20 spin-polarized electrons on Haldane's sphere at 2l = 39 with Coulomb repulsion

N = 20 spin-polarized electrons share the 40 orbitals of one Landau level on a sphere, a finite shell with l = 39/2. That is the value 2l = (9/4) N − 6 of Jain's ν = 4/9 state. With n_m the number of pairs of angular momentum 2l − m (m odd), and Haldane's pseudopotentials V_m as coefficients,
H = 0.4566 n₁ + 0.2891 n₃ + 0.2307 n₅ + 0.1991 n₇ + 0.1788 n₉ + 0.1645 n₁₁ + 0.1538 n₁₃ + 0.1456 n₁₅ + 0.1391 n₁₇ + 0.1338 n₁₉ + 0.1295 n₂₁ + 0.126 n₂₃ + 0.1231 n₂₅ + 0.1208 n₂₇ + 0.1189 n₂₉ + 0.1174 n₃₁ + 0.1162 n₃₃ + 0.1154 n₃₅ + 0.1149 n₃₇ + 0.1147 n₃₉.
These are the rounded values for 1/r (in units of e²/εℓ) in the n = 0 Landau level, with r the chord in magnetic lengths ℓ and radius √(39/2). There is no neutralizing background. Bound the ground-state energy E.

Bounds are rounded outwards (lower ones down, upper ones up), and the certificate's constant down. Gaps come from the printed numbers, and the shares of the excess are rounded to sum to 100%.

The 20 numbers n_m ≥ 0 sum to 190. Spread evenly over the pair states they give 37.929, the mean energy of all 1.4×10¹¹ states. The occupations 1000011111110000000011111111000000011110 of the L_z orbitals give E ≤ 36.414. An unrestricted determinant (1 s) gives E ≤ 36.260. Gaps to the best upper bound are given as shares of the 1.669 gained below that mean.

Minimizing ⟨H⟩ over mean n_m, under conditions that every state obeys, bounds E from below. The rank-k density multipole has the square G_k = 20 + 2 Σ R_k(m) n_m ≥ 0, where the 6j symbol in R_k(m) = 40(−1)^m{39/2 39/2 39−m; 39/2 39/2 k} makes it a polynomial in x = (39 − m)(40 − m)/799.5 − 1: R₁ = x, R₂ = (1599 x² + 2 x − 533)/1064.
With G₁ alone, the minimum 30.246 has n₁₁ ≈ 95.73 and n₁₃ ≈ 94.27, where R₁ ≈ 0.016, −0.122 and G₁ = 0. Dually, with rounded multipliers, every V_m ≥ 0.1632 + 0.0778 R₁, and Σ R_k n_m ≥ −10, so E ≥ 190·0.1632 − 10·0.0778 ≥ 30.230.
With G₁ and G₂ alone, the minimum 32.677 has n₇ ≈ 83.16, n₉ ≈ 60.31 and n₃₉ ≈ 46.53, where R₂ ≈ −0.346, −0.461, 1.000 and G₁ = G₂ = 0. Dually, again with rounded multipliers, every V_m ≥ 0.1792 + 0.1017 R₁ + 0.0371 R₂, so E ≥ 190·0.1792 − 10·0.1388 ≥ 32.660.
With G₁, …, G₃ alone, the minimum 34.120 has n₅ ≈ 92.16, n₇ ≈ 4.42, n₂₁ ≈ 59.50 and n₂₃ ≈ 33.93, where R₃ ≈ −0.443, −0.402, 0.392, 0.274 and G₁ = G₂ = G₃ = 0.
With G₁, …, G₄ alone, the minimum 34.824 has n₃ ≈ 29.37, n₅ ≈ 48.61, n₁₅ ≈ 3.60, n₁₇ ≈ 88.50 and n₃₉ ≈ 19.92, where R₄ ≈ −0.433, −0.282, 0.164, −0.046, 1.000 and G₁ = G₂ = G₃ = G₄ = 0.
Each row gives the bound, and the multipole that its minimum violates most, both from unrounded n_m.
conditions | E ≥ | gap | worst multipole | time
G_k, k ≤ 1 | 30.246 | 360% | G₂ = −166 | <1 ms
G_k, k ≤ 2 | 32.677 | 215% | G₃ = −169 | <1 ms
G_k, k ≤ 3 | 34.120 | 128% | G₄ = −107 | 2 ms
G_k, k ≤ 4 | 34.824 | 86% | G₅ = −88 | 2 ms
G_k, k ≤ 5 | 35.062 | 72% | G₆ = −48 | 5 ms
G_k, k ≤ 6 | 35.120 | 68% | G₁₅ = −73 | 7 ms
G_k, k ≤ 8 | 35.126 | 68% | G₂₆ = −29 | 5 ms
G_k, k ≤ 10 | 35.127 | 68% | G₁₄ = −24 | 6 ms
G_k, k ≤ 12 | 35.127 | 68% | G₁₄ = −24 | 10 ms
G_k, k ≤ 16 | 35.216 | 63% | G₁₇ = −16 | 20 ms
G_k, k ≤ 20 | 35.236 | 61% | G₂₇ = −8.4 | 70 ms
G_k, k ≤ 28 | 35.237 | 61% | G₃₀ = −4.7 | 0.1 s
G_k, k ≤ 39 | 35.237 | 61% | all ≥ 0 | 0.2 s
Onsager's choice, subtracting the potential's own multipole expansion, gives 32.551 (gap 222%).

A rounded certificate for the full linear program subtracts
0.0879 G₁ + 0.0658 G₂ + 0.0434 G₃ + 0.0241 G₄ + 0.0102 G₅ + 0.0025 G₆ + 0.0008 G₁₂ + 0.003 G₁₃ + 0.0054 G₁₄ + 0.0066 G₁₅ + 0.0059 G₁₆ + 0.004 G₁₇ + 0.0014 G₁₈ + 0.0002 G₂₇ + 0.0002 G₂₈
from H, leaving the constant −5.228000 and pair energies ≥ 0.212889. So E ≥ 190·0.212889 − 5.228000 ≥ 35.220. The best trial state's excess of 1.040 over that sits, by unrounded values, in G₃ (21%), G₂ (18%), G₄ (17%), G₅ (9%), G₁ (8%) and G₁₅ (5%), with the other 22% in smaller terms. The unrounded certificate, which isn't printed, proves the stronger 35.237.

For cubic O, O†O + OO† has no three-body part, so it constrains the n_m too. Its positivity for O = a†a†a† (T1: 54 blocks up to 7×7, 0.2 s) gives 35.537 (gap 43%). Adding O = a†a†a (T2: 58 blocks up to 20×20, 0.5 s) gives 35.685 (gap 34%). In all, 35.685 ≤ E ≤ 36.260, with the lower bound from the run with T2, whose own certificate isn't printed.

The mean n_m for m ≤ 19 at each optimum, and the structure factor from all the unrounded n_m (uncertified):
m | x | spread evenly | linear program | + T1, T2 | best trial
1 | 0.85 | 18.76 | 2.11 | 7.13 | 11.24
3 | 0.67 | 17.78 | 40.91 | 28.69 | 22.88
5 | 0.49 | 16.81 | 14.30 | 17.45 | 17.77
7 | 0.32 | 15.83 | 0.33 | 11.33 | 12.91
9 | 0.16 | 14.86 | 14.05 | 13.29 | 14.25
11 | 0.02 | 13.88 | 21.10 | 16.09 | 16.14
13 | −0.12 | 12.91 | 29.24 | 15.72 | 15.08
15 | −0.25 | 11.94 | 6.49 | 13.47 | 12.21
17 | −0.37 | 10.96 | 3.27 | 10.67 | 9.86
19 | −0.47 | 9.99 | 0 | 8.81 | 9.15
G_k/20 for k = 1, …, 12, linear program: 0, 0, 0, 0, 0, 0, 1.32, 4.30, 0.86, 0.47, 1.19, 0.
+ T1, T2: 0.00, 0.03, 0.08, 0.17, 0.30, 0.53, 1.66, 1.55, 1.12, 0.83, 0.62, 0.46.
Best trial: 0.05, 0.14, 0.25, 0.37, 0.48, 0.60, 1.02, 1.33, 0.76, 0.65, 0.62, 0.55.

Adding ⟨H⟩ ≤ 36.26 and extremizing each quantity proves that every ground state has 7.05 ≤ ⟨n₁⟩ ≤ 14.43, 9.42 ≤ ⟨n₃⟩ ≤ 30.37, 3.04 ≤ ⟨G₈⟩ ≤ 56.01 and G₁ ≤ 6.83. As L(L + 1) = 399.75 G₁, its angular momentum is L ≤ 51, out of a possible 200.